Relaxation rate of a facilitated spin chain with additive rates

In equilibrium the sites of an infinite chain independently hold 0 or 1, with probabilities 1/3 and 2/3. Site i is redrawn at a rate equal to the number of the sets {i − 1, i + 1}, {i − 1, i + 3}, {i + 1, i + 3} and {i + 2, i + 3} that hold only 1's. Bound the generator's gap Δ.

All bounds are rounded outwards (lower ones down, upper ones up). The percentage width comes from the printed bounds.

Minus the generator is H = Σhᵢ, where hᵢ = g(1 − average over site i), and the rate g depends on the context, which is written with a dot for that site. A site with 111 on its right is always mobile, so that string can spread to free any site, and only constants are invariant.

On 2 free sites (in parentheses) between fixed ones, the slowest blocks of H are
0(00,01,10,11)011 (and 1 more with this spectrum): [[2,−2,0,0], [−1,3,0,−2], [0,0,4,−4], [0,−1,−2,3]]/3, characteristic polynomial x(3x − 4)(3x² − 8x + 3), eigenvalues 0, (4 − √7)/3, 4/3, (4 + √7)/3
0(00,01)101 (and 5 more with this spectrum): [[2,−2], [−1,1]]/3, eigenvalues 0, 1
1(00,01,10,11)011: [[4,−2,−2,0], [−1,7,0,−6], [−1,0,5,−4], [0,−3,−2,5]]/3, characteristic polynomial x(9x³ − 63x² + 133x − 87), eigenvalues 0, 1.36, 1.90, 3.74
1(00,01,10,11)101: [[2,−2,0,0], [−1,3,0,−2], [0,0,6,−6], [0,−1,−3,4]]/3, characteristic polynomial x(9x³ − 45x² + 58x − 18), eigenvalues 0, 0.458, 1.38, 3.16
1(00,01,10,11)110: [[4,0,−4,0], [0,8,0,−8], [−2,0,4,−2], [0,−4,−1,5]]/3, characteristic polynomial x(9x³ − 63x² + 118x − 48), eigenvalues 0, 0.562, 2.29, 4.15
1(01,10,11)001 (and 1 more with this spectrum): [[2,0,−2], [0,2,−2], [−1,−1,2]]/3, eigenvalues 0, 2/3, 4/3

On 3 free sites, the slowest blocks of H are
0(000,001,010,011,100,101,110,111)101: [[2,−2,0,0,0,0,0,0], [−1,3,0,0,0,−2,0,0], [0,0,8,−6,0,0,−2,0], [0,0,−3,7,0,0,0,−4], [0,0,0,0,2,−2,0,0], [0,−1,0,0,−1,4,0,−2], [0,0,−1,0,0,0,7,−6], [0,0,0,−2,0,−1,−3,6]]/3, characteristic polynomial x(81x⁷ − 1053x⁶ + 5319x⁵ − 13431x⁴ + 18112x³ − 12792x² + 4252x − 504), eigenvalues 0, 0.261, 0.495, 1.13, 1.58, …
1(000,001,010,011,100,101,110,111)011: [[2,−2,0,0,0,0,0,0], [−1,3,0,−2,0,0,0,0], [0,0,6,−4,0,0,−2,0], [0,−1,−2,5,0,0,0,−2], [0,0,0,0,4,−2,−2,0], [0,0,0,0,−1,7,0,−6], [0,0,−1,0,−1,0,6,−4], [0,0,0,−1,0,−3,−2,6]]/3, characteristic polynomial x(81x⁷ − 1053x⁶ + 5481x⁵ − 14745x⁴ + 21984x³ − 17924x² + 7200x − 1032), eigenvalues 0, 0.298, 0.873, 1.39, 1.46, …

Upper bounds. A test function Σₓe^(ikx)uₓ gives Δ ≤ f/S, its Dirichlet form over its variance, per site. Below, [w] is 1 where the string w occurs and 0 elsewhere. For u = [000000] at k = 0, f sums probability × rate × |change|² over one direction of each move that contributes: 00000(1→0)011 8/19683 × 1/3 × 4; 00000(1→0)101 8/19683 × 1/3 × 1; 00000(1→0)111 16/19683 × 2/3 × 1; 10000(1→0)011 16/19683 × 1/3 × 1. S is the Fourier sum of the covariances at all distances, and both come from unrounded values. The best few distinct bounds from each length of string, with k the best multiple of π/2 or π/3 for each u:
u | mean | covariance at distance 0, 1, … | k | S | f | Δ ≤
[0] | 1/3 | 2/9 | 0 | 2/9 | 32/81 | 16/9
[00] | 1/9 | 8/81, 2/81 | 0 | 4/27 | 112/729 | 28/27
[01] | 2/9 | 14/81, −4/81 | π | 22/81 | 368/729 | 184/99
[000] | 1/27 | 26/729, 8/729, 2/729 | 0 | 46/729 | 112/2187 | 56/69
[100] | 2/27 | 50/729, −4/729, −4/729 | π/2 | 58/729 | 80/729 | 40/29
[0000] | 1/81 | 80/6561, 26/6561, 8/6561, 2/6561 | 0 | 152/6561 | 88/6561 | 11/19
[00000] | 1/243 | 242/59049, 80/59049, 26/59049, 8/59049, … | 0 | 158/19683 | 88/19683 | 44/79
[000000] | 1/729 | 0.00137, 0.000455, 80/531441, 26/531441, … | 0 | 1444/531441 | 88/59049 | 198/361
Optimizing u on 2, 3, 7, 9 sites (2, 4, 64, 256 parameters, 0.3 s) gives Δ ≤ 1.03, 0.785, 0.379, 0.338 at k = 0.

Lower bounds. Let εₘ be the least nonzero level of m consecutive terms with the worst fixed boundary. Terms more than 3 apart commute, so their products are ≥ 0, and ‖h‖ ≤ 4. Squaring the block and adding its translates, as Knabe did, then gives Δ ≥ (mεₘ − 3² × 4)/(m − 3), which no length below makes positive. More flexibly, a semidefinite program makes Σᵢⱼhᵢhⱼ/(m − |i − j|) − γΣhᵢ/m + Y⊗1 − 1⊗Y ≥ 0 on the block, where Y acts on the excited states of m − 1 terms, within each class of strings that they connect. Over all translates Y cancels and only distant products are missing, so H² ≥ γH and Δ ≥ γ.
m | largest matrix | εₘ ≥ | that boundary | unknowns in Y | γ | seconds
4 | 16 | 0.1797 | 0…011 | 270 | fails (≈ −0.27) | 0.07
5 | 32 | 0.1779 | 0…011 | 1294 | 0.0551 | 1
6 | 64 | 0.1491 | 0…011 | 5427 | 0.133 | 32
7 | 128 | 0.1651 | 0…011 | – | not run | 0.1
8 | 256 | 0.1631 | 0…011 | – | not run | 0.4

What mattered at m = 5. Each version of that inequality is limited by a worst block state (uncertified), whose products at distance 0, 1, … add up to about the best γ, in units of its energy. With Y = 0 it has 60, 2, 3, 34, 1% of its energy on successive terms, whereas Y forces equal shares.
version | % of its energy in the leading contexts | products by distance | γ
Y = 0 | 0·111: 42, 1·111: 20, 0·011: 17, 0·101: 12, the rest: 9 | 2.108, −0.114, −0.173, −2.861, 0.016 | none
no products beyond distance 3 | 1·011: 31, 0·011: 21, 1·110: 15, 0·111: 10, the rest: 23 | 1.587, −0.305, −0.083, −1.311 | none
full | 0·011: 31, 0·111: 20, 1·011: 15, 0·101: 11, the rest: 23 | 1.6278, −0.1305, −0.2498, −1.2728, 0.0805 | 0.0551

So 0.133 ≤ Δ ≤ 0.338, a width of 61% of the upper bound.